Raising a 2-RDM bound without knowing the answer: one Mg–Cl σ bond and two lone pairs of the molecule [MgH][Cl] with its Mg–Cl bond stretched to 2.35 Å

The molecule ClHMg (SMILES [MgH][Cl]), with its Mg–Cl bond stretched from 2.11 to 2.35 Å. It lies along z. We keep 6 electrons in 8 localized RHF/6-31G* orbitals, and freeze the other 24. Filled in the mean field: 1 = σ(Mg–Cl), 2 = px(Cl), 3 = py(Cl). Empty: 4 = σ*(Mg–Cl), 5 = outer hybrid(Cl), 6 = outer hybrid′(Cl), 7 = outer dxy(Cl), 8 = outer dx²−y²(Cl). Outer orbitals lie beyond the valence shells.

H = Σ h_pq E_pq + ½ Σ (pq|rs)(E_pq E_rs − δ_qr E_ps), where E_pq = a_p†a_q + b_p†b_q, and a and b annihilate up and down electrons. Our bounds are for this finite model, defined by these rounded integrals, with h_pq = h_qp, (pq|rs) = (qp|rs) = (rs|pq) and all others zero. Repulsion integrals under 15 were replaced by their mean field. All energies are in millihartree.
h11 = −3099, h22 = −2656, h33 = −2656, h44 = −1659, h55 = −1688, h66 = −1688, h77 = −1797, h88 = −1797, h14 = 417, h26 = 453, h35 = 453
(11|11) = 613, (11|22) = 465, (11|33) = 465, (11|44) = 357, (11|55) = 467, (11|66) = 467, (11|77) = 514, (11|88) = 514, (22|22) = 500, (22|33) = 446, (22|44) = 295, (22|55) = 410, (22|66) = 449, (22|77) = 540, (22|88) = 540, (33|33) = 500, (33|44) = 295, (33|55) = 449, (33|66) = 410, (33|77) = 540, (33|88) = 540, (44|44) = 285, (44|55) = 291, (44|66) = 291, (44|77) = 309, (44|88) = 309, (55|55) = 442, (55|66) = 398, (55|77) = 480, (55|88) = 480, (66|66) = 442, (66|77) = 480, (66|88) = 480, (77|77) = 661, (77|88) = 621, (88|88) = 661
(12|12) = 63, (13|13) = 63, (14|14) = 57, (15|15) = 54, (16|16) = 54, (17|17) = 30, (18|18) = 30, (23|23) = 27, (26|26) = 78, (27|27) = 84, (28|28) = 84, (35|35) = 78, (37|37) = 84, (38|38) = 84, (45|45) = 30, (46|46) = 30, (56|56) = 22, (57|57) = 31, (58|58) = 31, (67|67) = 31, (68|68) = 31, (78|78) = 20
(11|14) = −97, (11|26) = −130, (11|35) = −130, (22|14) = −80, (22|18) = 25, (22|26) = −88, (22|35) = −77, (33|14) = −80, (33|18) = −25, (33|26) = −77, (33|35) = −88, (44|14) = −15, (44|26) = −46, (44|35) = −46, (55|14) = −86, (55|18) = −22, (55|26) = −82, (55|35) = −95, (66|14) = −86, (66|18) = 22, (66|26) = −95, (66|35) = −82, (77|14) = −105, (77|26) = −112, (77|35) = −112, (88|14) = −105, (88|26) = −112, (88|35) = −112
(12|16) = −49, (12|28) = 55, (12|37) = 55, (12|46) = 39, (12|57) = −32, (12|68) = −32, (13|15) = −49, (13|27) = 55, (13|38) = −55, (13|45) = 39, (13|58) = 32, (13|67) = −32, (14|26) = 44, (14|35) = 44, (15|27) = −41, (15|34) = 17, (15|38) = 41, (15|45) = −32, (15|58) = −31, (15|67) = 31, (16|24) = 17, (16|28) = −41, (16|37) = −41, (16|46) = −32, (16|57) = 31, (16|68) = 31, (17|23) = 25, (17|56) = 22, (23|56) = 20, (26|35) = 57, (27|38) = −47, (27|45) = 35, (27|58) = 20, (27|67) = −37, (28|37) = 47, (28|46) = 35, (28|57) = −20, (28|68) = −37, (37|46) = 35, (37|57) = −37, (37|68) = −20, (38|45) = −35, (38|58) = −37, (38|67) = 20, (45|58) = 20, (45|67) = −20, (46|57) = −20, (46|68) = −20

We want a good lower bound on the energy E of the lowest singlet, and will compare with a trial state only at the end. The variational 2-RDM (two-electron reduced density matrix) lower bound, or bootstrap, is a semidefinite program. Its unknowns are the one- and two-body moments (expectation values), and it minimizes ⟨H⟩ under conditions that the true state meets. The moments that it finds, the minimizer, need not be those of any state. They can be taken real, and averaged over spin rotations and the changes of orbitals' signs that leave H unchanged. We start with the sum rules ⟨N⟩ = 6, ⟨E_pq N⟩ = 6⟨E_pq⟩ and ⟨S²⟩ = 0, and with ⟨O†O⟩ ≥ 0 for every O that removes two electrons (the P condition), adds two (Q) or moves one (G). At each step we try further conditions, going on to larger ones, up to a limit, if none gains much. We shortlist them by their results, and from that list keep the cheapest that gains at least two thirds as much as the best.

For orbital 1, say, α1 = a1†a1, β1 = b1†b1, α1′ = 1 − α1, n1 = E11, m1 = 2 − n1, S1 is its spin, and s1 projects on single occupation. Numbers are computed in floating point unless they are called proved. Proved bounds are rounded outwards. Unproved energies and gains can be off by 1 in their last digit, as we round them so that they add up. Working uses the printed numbers, an expectation value given without working uses the unrounded moments, and a 0 may be a small number rounded.

Step 1. P, Q and G give −10073.317. We show a few of the moments, rounded, in units of 10⁻⁴.
moment | meaning | minimizer
m2 | holes in px(Cl) | 211
m3 | holes in py(Cl) | 211
m1 | holes in σ(Mg–Cl) | 159
m1n4 | holes in σ(Mg–Cl) times electrons in σ*(Mg–Cl) | 217
m2n6 | holes in px(Cl) times electrons in outer hybrid′(Cl) | 188
m3n5 | holes in py(Cl) times electrons in outer hybrid(Cl) | 188
S2·S6 | spin correlation of px(Cl) and outer hybrid′(Cl) | −27
S3·S5 | spin correlation of py(Cl) and outer hybrid(Cl) | −27
S2·S8 | spin correlation of px(Cl) and outer dx²−y²(Cl) | −23
E62E53 | electrons from px(Cl) to outer hybrid′(Cl) and from py(Cl) to outer hybrid(Cl) | −1254
E41² | a pair from σ(Mg–Cl) to σ*(Mg–Cl) | −1092
E62² | a pair from px(Cl) to outer hybrid′(Cl) | −909

Erdahl's T1 condition is ⟨O†O + OO†⟩ ≥ 0 for any sum O of products of three annihilators. The three-body terms cancel. T2 is like T1, but for products of a creator followed by two annihilators. The negative eigenvalues of the whole T1 matrix, over spin orbitals, add up to −866 in those units, with most weight on products of the orbitals 238 (9%), 237 (9%), 145 (6%) and 146 (6%). Those of T2 add up to −6751, led by 2†14 (3%), 3†14 (3%), 1†23 (2%) and 1†12 (1%).

To find the numbered tests, we scan thousands of simple inequalities at the minimizer, and pick a few that it breaks, favouring short ones with a large estimated gain.

(1) The spin of outer dxy(Cl) can't pair fully with px(Cl) and py(Cl) at once. They have spin j ≤ 1, and its product with a spin ½ is at least −(j + 1)/2. So S7·(S2 + S3) ≥ −s7.
⟨s7 + S2·S7 + S3·S7⟩ = 27 + (−22) + (−22) = −17, which is impossible.

(2) X = α2′ + α3′ − α7 − α8 takes integer values, so X(X − 1) ≥ 0.
⟨½X(X − 1)⟩ = ⟨α7 + α8 + α2′α3′ − α2′α7 − α2′α8 − α3′α7 − α3′α8 + α7α8⟩ = 52 + 52 + 30 − 40 − 39 − 40 − 39 + 8 = −16, which is impossible.

(3) W = 3 S2·S7 + 2 S3·S7 vanishes unless outer dxy(Cl) has an unpaired electron. If only orbital 2 has one too, W ≥ −9/4, and if only 3 has, W ≥ −3/2. If both have, W is 5/4 in the quartet and −5/4 ± ½√7 in the doublets. So, rounding down, W ≥ −(21/8) s7.
⟨(21/8) s7 + 3 S2·S7 + 2 S3·S7⟩ = (21/8)(27) + 3(−22) + 2(−22) ≈ −39, which is impossible.

T2′ extends T2 by letting each of its two squares add its own single annihilators, on any of the same orbitals, to O. Braces limit O to some orbitals. Three sets in braces give the orbitals for each of O's three factors. Doublet or quartet limits O to that spin. We can ask that a few orbitals have a positive reduced density matrix, with only the electron numbers and spins that the other orbitals can complete. Its higher moments are new unknowns, shared with any other condition on those orbitals.
A condition's cost is its number of Lagrange multipliers: one for an equation or inequality, and r(r + 1)/2 for each spin block with r rows, which makes 6304 for P, Q and G. Its least eigenvalue is that of its matrix at the current minimizer, in the moments' units, with a row for each distinct product of operators. Its gain is the rise in the bound when we add it and solve again. A density matrix has a row for each allowed state. Higher moments are chosen to make the least eigenvalue as large as possible, even where kept conditions share them.
To search for good orbitals for a type of condition, we estimate the gains of many choices, solve with up to three of the most promising, and list the best. Other candidates may just take the orbitals of a numbered test. In all we solve with 14 conditions, and list 9.
condition | cost | least eigenvalue | gain
(3) alone | 1 | – | 0.156
(2) alone | 1 | – | 0.358
density matrix of {3,7,8} | 105 | −0.32 | 0.177
density matrix of {2,3,7} | 105 | −0.56 | 0.249
(1) for every choice of orbitals | 168 | – | 0.643
T1 on {1,4,5,6} | 220 | −10 | 0.133
quartet T2 on {2,3,7,8} | 300 | −7.7 | 0.735
T1 on {2,6}{3,5}{1,7,8} | 378 | −11 | 0.348
T2′ on {1,2,6}†{1,4}{4,6} | 480 | −18 | 0.278
We keep (1) for every choice of orbitals, and the bound rises to −10072.674.

Step 2. From here on we mostly pick moments that have changed a lot, or that a test below depends on.
moment | meaning | last minimizer | minimizer
m1 | holes in σ(Mg–Cl) | 159 | 153
S2·S3 | spin correlation of px(Cl) and py(Cl) | 17 | 8
S4·S7 | spin correlation of σ*(Mg–Cl) and outer dxy(Cl) | −1 | −8
S5·S6 | spin correlation of outer hybrid(Cl) and outer hybrid′(Cl) | 12 | 18
E72E83 | electrons from px(Cl) to outer dxy(Cl) and from py(Cl) to outer dx²−y²(Cl) | 815 | 849

The negative eigenvalues of T1 add up to −824, led by 237 (9%), 238 (8%), 235 (7%) and 236 (7%). Those of T2 add up to −5852, led by 2†14 (3%), 3†14 (3%), 1†23 (2%) and 1†12 (2%).

(4) W = S2·S6 − 3 S5·S6 vanishes unless outer hybrid′(Cl) has an unpaired electron. If only orbital 2 has one too, W ≥ −¾, and if only 5 has, W ≥ −¾. If both have, W is −½ in the quartet and ½ ± ½√13 in the doublets. So, rounding down, W ≥ −(11/8) s6.
⟨(11/8) s6 + S2·S6 − 3 S5·S6⟩ = (11/8)(46) + (−27) − 3(18) = −17.75, which is impossible.

(5) The spin of outer hybrid′(Cl) can couple to outer hybrid(Cl) only while that holds one electron, and S5·S6 is −¾ in a singlet and ¼ in a triplet. So S5·S6 ≤ ¼ s5.
⟨¼ s5 − S5·S6⟩ = ¼(46) − 18 = −6.5, which is impossible.

(6) X = β2′ + α4 + α5 − α1′ takes integer values, so X(X − 1) ≥ 0.
⟨½X(X − 1)⟩ = ⟨α1′ − α1′β2′ − α1′α4 − α1′α5 + β2′α4 + β2′α5 + α4α5⟩ = 77 − 33 − 50 − 36 + 15 + 14 + 4 = −9, which is impossible.

We solve with 15 conditions, and list 10.
condition | cost | least eigenvalue | gain
(4) alone | 1 | – | 0.022
(5) alone | 1 | – | 0.037
(5) for every choice of orbitals | 56 | – | 0.041
T1 on {2,5}{3,6}{7,8} | 172 | −12 | 0.323
quartet T2 on {2,3,7,8} | 300 | −3.5 | 0.125
quartet T2 on {1,2,4,6} | 300 | −13 | 0.302
T2′ on {3,5}†{1,4}{4,6} | 321 | −13 | 0.201
T1 on {1,2,4,5,6} | 875 | −14 | 0.294
density matrix of {1,2,4,5} | 902 | −0.72 | 0.494
density matrix of {1,2,4,6} | 902 | −0.62 | 1.119
The last addition has cut the gain of quartet T2 on {2,3,7,8} from 0.735 to 0.125. We keep the density matrix of {1,2,4,6}, and the bound rises to −10071.555.

Step 3.
moment | meaning | last minimizer | minimizer
m1m2 | holes in σ(Mg–Cl) times holes in px(Cl) | 132 | 96
S1·S2 | spin correlation of σ(Mg–Cl) and px(Cl) | 0 | −12
S1·S4 | spin correlation of σ(Mg–Cl) and σ*(Mg–Cl) | 2 | −10
E51E72 | electrons from σ(Mg–Cl) to outer hybrid(Cl) and from px(Cl) to outer dxy(Cl) | 736 | 800
E81E62 | electrons from σ(Mg–Cl) to outer dx²−y²(Cl) and from px(Cl) to outer hybrid′(Cl) | −369 | −261

The negative eigenvalues of T1 add up to −547, led by 235 (9%), 238 (7%), 237 (7%) and 335 (6%). Those of T2 add up to −4390, led by 3†14 (3%), 6†35 (2%), 1†23 (2%) and 5†35 (2%).

(7) This tests the amplitude for moving two electrons from py(Cl) and outer hybrid(Cl) to px(Cl) and outer hybrid′(Cl) with the T1 operators u = a1a2a6 and v = a1a3a5, writing (u,v) for ⟨u†v + vu†⟩.
(u,u) = ⟨α1α2α6 + α1′α2′α6′⟩ = ⟨α6 + α1′α2′ − α1′α6 − α2′α6⟩ = 60 + 20 − 28 − 49 = 3
(v,v) = ⟨α1α3α5 + α1′α3′α5′⟩ = ⟨α5 + α1′α3′ − α1′α5 − α3′α5⟩ = 62 + 34 − 36 − 54 = 6
(u,v) = ⟨a2†a6†a5a3⟩ = −8
For O = u + v, (O,O) = 3 + 6 + 2(−8) = −7, which is impossible.

We solve with 13 conditions, and list 8.
condition | cost | least eigenvalue | gain
(7) alone | 1 | – | 0.086
T1 on {1}{2,3}{5,6} | 46 | −3.9 | 0.093
T2′ on {3,5}†{2,6}{1,4,8} | 819 | −16 | 0.338
T1 on {1,3,4,5,6} | 875 | −12 | 0.135
density matrix of {1,2,4,5} | 902 | −0.27 | 0.283
density matrix of {1,3,4,5} | 902 | −0.50 | 0.944
quartet T2 on {1,3,4,5,8} | 1275 | −13 | 0.528
T1 on {2,5}{1,4,7,8}{2,3,5,6} | 1386 | −13 | 0.413
We keep the density matrix of {1,3,4,5}, and the bound rises to −10070.611.

Step 4.
moment | meaning | last minimizer | minimizer
m1m3 | holes in σ(Mg–Cl) times holes in py(Cl) | 137 | 96
S1·S3 | spin correlation of σ(Mg–Cl) and py(Cl) | 0 | −9
S2·S3 | spin correlation of px(Cl) and py(Cl) | 15 | 22
E52E63 | electrons from px(Cl) to outer hybrid(Cl) and from py(Cl) to outer hybrid′(Cl) | 895 | 981
E81E53 | electrons from σ(Mg–Cl) to outer dx²−y²(Cl) and from py(Cl) to outer hybrid(Cl) | 332 | 245

The negative eigenvalues of T1 add up to −343, led by 126 (7%), 135 (7%), 235 (6%) and 236 (6%). Those of T2 add up to −3088, led by 5†16 (2%), 6†15 (2%), 5†26 (2%) and 6†35 (2%).

We solve with 18 conditions, and list 9.
condition | cost | least eigenvalue | gain
density matrix of {2,5,6} | 105 | −0.22 | 0.014
quartet T2 on {2,3,7,8} | 300 | −3.4 | 0.272
T1 on {1,2,3,5,6} | 875 | −5.7 | 0.164
T2′ on {2,3,5,6}†{2,3}{2,5,6} | 1588 | −16 | 0.204
T1 on {2,3,6}{5,6,7}{1,2,3,4} | 1872 | −9.3 | 0.234
T2′ on {2,3,5,6}†{2,3,6}{2,5,6} | 2380 | −17 | 0.217
T1 on {1,2,3,5,6,7} | 2695 | −9.9 | 0.225
T2′ on {2,3,7,8} | 2928 | −5.3 | 0.274
quartet T2 on {1,4,5,6,7,8}†{1,3,5,6,7}{2,3,5,6,7} | 4095 | −8.4 | 0.764
We keep quartet T2 on {1,4,5,6,7,8}†{1,3,5,6,7}{2,3,5,6,7}, and the bound rises to −10069.847.

Step 5.
moment | meaning | last minimizer | minimizer
S2·S5 | spin correlation of px(Cl) and outer hybrid(Cl) | −14 | −3
S3·S6 | spin correlation of py(Cl) and outer hybrid′(Cl) | −14 | −3
S5·S6 | spin correlation of outer hybrid(Cl) and outer hybrid′(Cl) | 17 | 6
E41E53 | electrons from σ(Mg–Cl) to σ*(Mg–Cl) and from py(Cl) to outer hybrid(Cl) | −650 | −698
E41E62 | electrons from σ(Mg–Cl) to σ*(Mg–Cl) and from px(Cl) to outer hybrid′(Cl) | −650 | −698

The negative eigenvalues of T1 add up to −261, led by 238 (10%), 237 (6%), 235 (6%) and 236 (6%). Those of T2 add up to −2327, led by 7†14 (2%), 1†23 (2%), 5†28 (2%) and 6†38 (2%).

We solve with 6 conditions, and list 3.
condition | cost | least eigenvalue | gain
T1 on {1,4,5,6,8} | 875 | −2.8 | 0.027
density matrix of {2,3,7,8} | 902 | −0.13 | 1.034
quartet T2 on {1,2,3,7,8} | 1275 | −2.7 | 0.158
We keep the density matrix of {2,3,7,8}, and the bound rises to −10068.813.

Step 6.
moment | meaning | last minimizer | minimizer
S2·S8 | spin correlation of px(Cl) and outer dx²−y²(Cl) | −19 | −24
S3·S8 | spin correlation of py(Cl) and outer dx²−y²(Cl) | −19 | −24
S4·S7 | spin correlation of σ*(Mg–Cl) and outer dxy(Cl) | 6 | 0
E81² | a pair from σ(Mg–Cl) to outer dx²−y²(Cl) | −291 | −381
E72E83 | electrons from px(Cl) to outer dxy(Cl) and from py(Cl) to outer dx²−y²(Cl) | 876 | 998

The negative eigenvalues of T1 add up to −223, led by 238 (9%), 237 (8%), 114 (6%) and 235 (5%). Those of T2 add up to −1792, led by 7†14 (2%), 1†23 (2%), 5†26 (2%) and 6†35 (2%).

We solve with 9 conditions, and list 7.
condition | cost | least eigenvalue | gain
density matrix of {2,3,5,6} | 902 | −0.15 | 0.274
quartet T2 on {1,3,4,5,8} | 1275 | −2.3 | 0.012
quartet T2 on {1,2,3,7,8} | 1275 | 0.21 | 0.000
T2′ on {5,6,7,8}†{1,2,3}{5,6,7,8} | 7281 | −9.5 | 0.514
quartet T2 on {1,2,3,4,5,6,7} | 10878 | −7.7 | 0.510
quartet T2 on {1,4,5,6,7,8}†{1,3,4,5,6,7,8}{2,3,4,5,6,7,8} | 14196 | −6.2 | 0.863
all of T1 | 15792 | −14 | 1.442
We keep all of T1, and the bound rises to −10067.371.

We stop here, at our limit of six steps.

How much is still missing? The bound has risen by 5.946, while the sum of T2's negative eigenvalues, in units of 10⁻⁴, has gone from −6751 to −690. But that sum can't see what T2 itself misses, so a small one doesn't mean a small gap. To know, we need an upper bound.
A configuration lists the number of electrons in each orbital. The upper bound comes from a trial state, here the lowest singlet eigenvector, at −10064.532. Its main configurations, with their weights rounded down, are 22200000 97.6%, 21100011 0.31%, 21101100 0.28%, 12111000 0.19%, 11210100 0.19%, 02220000 0.15%. So the gap was 8.785 and is now 2.839, with 68% of it closed.

These six additions cost 22761. Leaving out each addition in turn would lose 0.000, 0.072, 0.072, 0.081, 1.123 and 1.442. So (1) for every choice of orbitals could now be dropped. For comparison, P, Q and G would leave 4.499 with all of T1 at a cost of 15792, or 0.112 with all of T2′ at a cost of 164856.

For the conditions that we kept, the Lagrange multipliers write H as a constant plus terms with nonnegative expectation values (a sum-of-squares certificate, too long to print). Rounding them and the trial state, checking in exact arithmetic and rounding the result outwards proves −10067.371 ≤ E ≤ −10064.532.
Evaluating the certificate in the trial state shows where the remaining gap is, rounded so as to add up: 0.495 in P, 0.031 in Q, 0.511 in G, 0.309 in the density matrix of {1,2,4,6}, 0.309 in the density matrix of {1,3,4,5}, 0.224 in quartet T2 on {1,4,5,6,7,8}†{1,3,5,6,7}{2,3,5,6,7}, 0.247 in the density matrix of {2,3,7,8} and 0.713 in all of T1. The other condition has under 0.001.